The second gap of the optical superlattice 4 cos 2x + 3 cos 4x + 4 cos 8x

An atom on the infinite line has H = −d²/dx² + V with V = 4 cos 2x + 3 cos 4x + 4 cos 8x, of period π, in recoil units. Bound the gap between bands 2 and 3.

Bounds are rounded outwards (lower ones down, upper ones up). Percentages, and bounds on the gap for this V, come from the printed numbers.

V is even, so by Floquet theory gap n lies between the levels aₙ and bₙ that grow out of cos nx and sin nx. Here they are a₂ and b₂, of period π. Subdividing the period proves V ≥ v = −6.91, against −11 from the amplitudes alone.

a₂ is the second level among 1, cos 2x, cos 4x, …, where
V × 1 = 4 cos 2x + 3 cos 4x + 4 cos 8x
V cos 2x = 2 + 1.5 cos 2x + 2 cos 4x + 3.5 cos 6x + 2 cos 10x
V cos 4x = 1.5 + 2 cos 2x + 2 cos 4x + 2 cos 6x + 1.5 cos 8x + 2 cos 12x
Twice the mean of f(H − E)g, for f and g up to cos 4x, is the matrix

  [−2E, 4, 3]
  [4, 5.5 − E, 2]
  [3, 2, 18 − E]

At E = 6.11 its pivots in Gaussian elimination (exact in sign) are −12.2, 0.699 and −0.0890. As two are negative, min–max gives a₂ < 6.11. On the omitted waves H − E ≥ q² + v − E, where q ≥ 6 is the wave number. So the Schur complement is at least the matrix minus Σ uuᵀ/(q² + v − E), with u each wave's column of couplings. For the lower bound take E = 5.72:

omitted | u | denominator
cos 6x | (0, 3.5, 2) | 36 − 6.91 − 5.72 = 23.37
cos 8x | (4, 0, 1.5) | 64 − 6.91 − 5.72 = 51.37
cos 10x | (0, 2, 0) | 100 − 6.91 − 5.72 = 87.37
cos 12x | (0, 0, 2) | 144 − 6.91 − 5.72 = 131.37

The entries that change are
(1, 1): −11.44 − 16/51.37 ≈ −11.75147
(1, 3): 3 − 6/51.37 ≈ 2.88320
(2, 2): −0.22 − 12.25/23.37 − 4/87.37 ≈ −0.78996
(2, 3): 2 − 7/23.37 ≈ 1.70047
(3, 3): 12.28 − 4/23.37 − 2.25/51.37 − 4/131.37 ≈ 12.03459

The pivots become −11.8, 0.572 and 0.158. As only one is negative, a₂ ≥ 5.72.

b₂ is the lowest level among sin 2x, sin 4x, sin 6x, …, where
V sin 2x = −1.5 sin 2x + 2 sin 4x − 0.5 sin 6x + 2 sin 10x
V sin 4x = 2 sin 2x − 2 sin 4x + 2 sin 6x + 1.5 sin 8x + 2 sin 12x
V sin 6x = −0.5 sin 2x + 2 sin 4x + 2 sin 8x + 1.5 sin 10x + 2 sin 14x
Up to sin 6x the matrix is

  [2.5 − E, 2, −0.5]
  [2, 14 − E, 2]
  [−0.5, 2, 36 − E]

At E = 2.15 its pivots are 0.350, 0.421 and −22.8. As one is negative, b₂ < 2.15. For the lower bound take E = 2.09:

omitted | u | denominator
sin 8x | (0, 1.5, 2) | 64 − 6.91 − 2.09 = 55
sin 10x | (2, 0, 1.5) | 100 − 6.91 − 2.09 = 91
sin 12x | (0, 2, 0) | 144 − 6.91 − 2.09 = 135
sin 14x | (0, 0, 2) | 196 − 6.91 − 2.09 = 187

The entries that change are
(1, 1): 0.41 − 4/91 ≈ 0.366044
(1, 3): −0.5 − 3/91 ≈ −0.532967
(2, 2): 11.91 − 2.25/55 − 4/135 ≈ 11.839461
(2, 3): 2 − 3/55 ≈ 1.945455
(3, 3): 33.91 − 4/55 − 2.25/91 − 4/187 ≈ 33.791157

The pivots become 0.366, 0.912 and 7.14. As none is negative, b₂ ≥ 2.09.

So 3.57 ≤ a₂ − b₂ ≤ 4.02. With other numbers of waves in each sector:

waves | b₂ | a₂ | uncertainty/gap | time
2 | [2.091, 2.163] | [4.6, 6.7] | 58% | 3 ms
3 | [2.095, 2.142] | [5.72, 6.11] | 12% | 7 ms
4 | [2.095, 2.142] | [5.811, 5.851] | 2.3% | 7 ms
5 | [2.0985, 2.0997] | [5.812, 5.846] | 0.95% | 3 ms
6 | [2.0986094, 2.0986188] | [5.8146, 5.8164] | 0.049% | 2 ms
7 | [2.0986095, 2.0986156] | [5.81474, 5.81498] | 0.0066% | 2 ms
8 | [2.0986094, 2.0986151] | [5.8147532, 5.8147576] | 0.00027% | 2 ms

The gap therefore lies in [3.7161381, 3.7161481].

Perturbatively, a₂ − b₂ is about twice the amplitude for scattering from wave number −2 to 2. Keeping only forward steps:
−2 → 0 → 2: 2×2/4 ≈ 1.00
−2 → 2: 1.5
Twice their sum is about 5.00, which is 1.35 times the true value.

Changing one amplitude:

amplitude of cos 8x | a₂ − b₂
−4 | [3.85, 3.86]
0 | [3.80, 3.81]
2 | [3.76, 3.77]
4 | [3.71, 3.72]
8 | [3.62, 3.63]
12 | [3.55, 3.56]